Bound states of a waveguide link with two leads

· · · A · ·
· · B C D ·
· E F · G H
← I · · · ↓

A to I are unit squares. Each arrow continues its row or column to infinity. With hard walls, bound the eigenvalues λₙ of −∇² below the continuum.

Bounds are rounded outwards (lower ones down, upper ones up). Gaps and binding energies come from the printed numbers.

The leads are 1 wide, so the continuum's edge is π² = 9.869604. Hersch's method gives each shared border its own number p, and adds p∫ψ² over that border to the energy on one side and −p∫ψ² on the other, which changes nothing in total. Each piece then separates into intervals with these Robin coefficients at their ends (∞ at walls), and λ₁ is at least the lowest piece's level. The table gives each interval's two coefficients and its ground state, with rounded constants and coordinates measured within the piece, and adds up the exact levels, each rounded down.

piece | x ends: ground state | y ends: ground state | level ≥
A | (∞, ∞): sin(πx) | (−2.1, ∞): sinh(2.03(1−y)) | 9.86 − 4.12 = 5.74
B | (∞, 0.1): sin(1.63x) | (0.2, ∞): sin(1.69(1−y)) | 2.66 + 2.85 = 5.51
C | (−0.1, 0.2): cos(0.278x + 0.35) | (∞, 2.1): sin(2.31y) | 0.07 + 5.33 = 5.40
D | (−0.2, ∞): sin(1.43(1−x)) | (0.5, ∞): sin(1.84(1−y)) | 2.05 + 3.37 = 5.42
E | (∞, −0.5): sin(1.17x) | (0.9, ∞): sin(1.99(1−y)) | 1.35 + 3.97 = 5.32
F | (0.5, ∞): sin(1.84(1−x)) | (∞, −0.2): sin(1.43y) | 3.37 + 2.05 = 5.42
G | (∞, 0.9): sin(1.99x) | (∞, −0.5): sin(1.17y) | 3.97 + 1.35 = 5.32
H | (−0.9, ∞): sin(0.542(1−x)) | (2.1, ∞): sin(2.31(1−y)) | 0.29 + 5.33 = 5.62
I | (2.1, ∞): sin(2.31(1−x)) | (∞, −0.9): sin(0.542y) | 5.33 + 0.29 = 5.62

The leads at H and I, with p = −2.1, have π² − 2.1² ≥ 5.45. So λ₁ ≥ 5.32.

Cutting off a lead 1.5 widths down with a Robin wall of coefficient κ leaves a tail that costs at least its threshold minus κ². So λₙ is at least the smaller of that and the cut region's n-th level, which finite elements bound by Lehmann–Goerisch. The same functions, with tails that decay at the rate κ, give upper bounds. Binding is the edge minus the upper bound.

n | κ | lower | upper | binding/edge | gap/binding
1 | 1.614 | 7.26330 | 7.26386 | 26.4% | 0.021%
2 | 1.331 | 8.09479 | 8.09505 | 18.0% | 0.015%
3 | 1.096 | 8.66683 | 8.66721 | 12.2% | 0.032%
4 | 0.3273 | 9.76187 | 9.76236 | 1.09% | 0.46%

Neumann cuts at the arrows' tails leave level 5 at or above 11.07, so exactly four levels lie below the edge. The maps give the trial probabilities in percent (uncertified), with the sign of ψ, or ± where both signs matter.

n = 1, with under 1% in the leads:
 ·  ·  7  ·  ·
 · 16 41 15  ·
 3  8  ·  7  2
 1  ·  ·  ·  ·

n = 2, with 6% in the leads:
  ·   ·  <1   ·   ·
  ·  +5  −3  −9   ·
+24 +19   · −12  −7
+15   ·   ·   ·   ·

n = 3, with 13% in the leads:
  ·   ·  −3   ·   ·
  ·  −4 −12  +3   ·
 +9  +1   · +20 +24
+11   ·   ·   ·   ·

n = 4, with 43% in the leads:
  ·   ·  +1   ·   ·
  · −11  +4  +5   ·
 ±2 −13   ·  ±1  −6
+14   ·   ·   ·   ·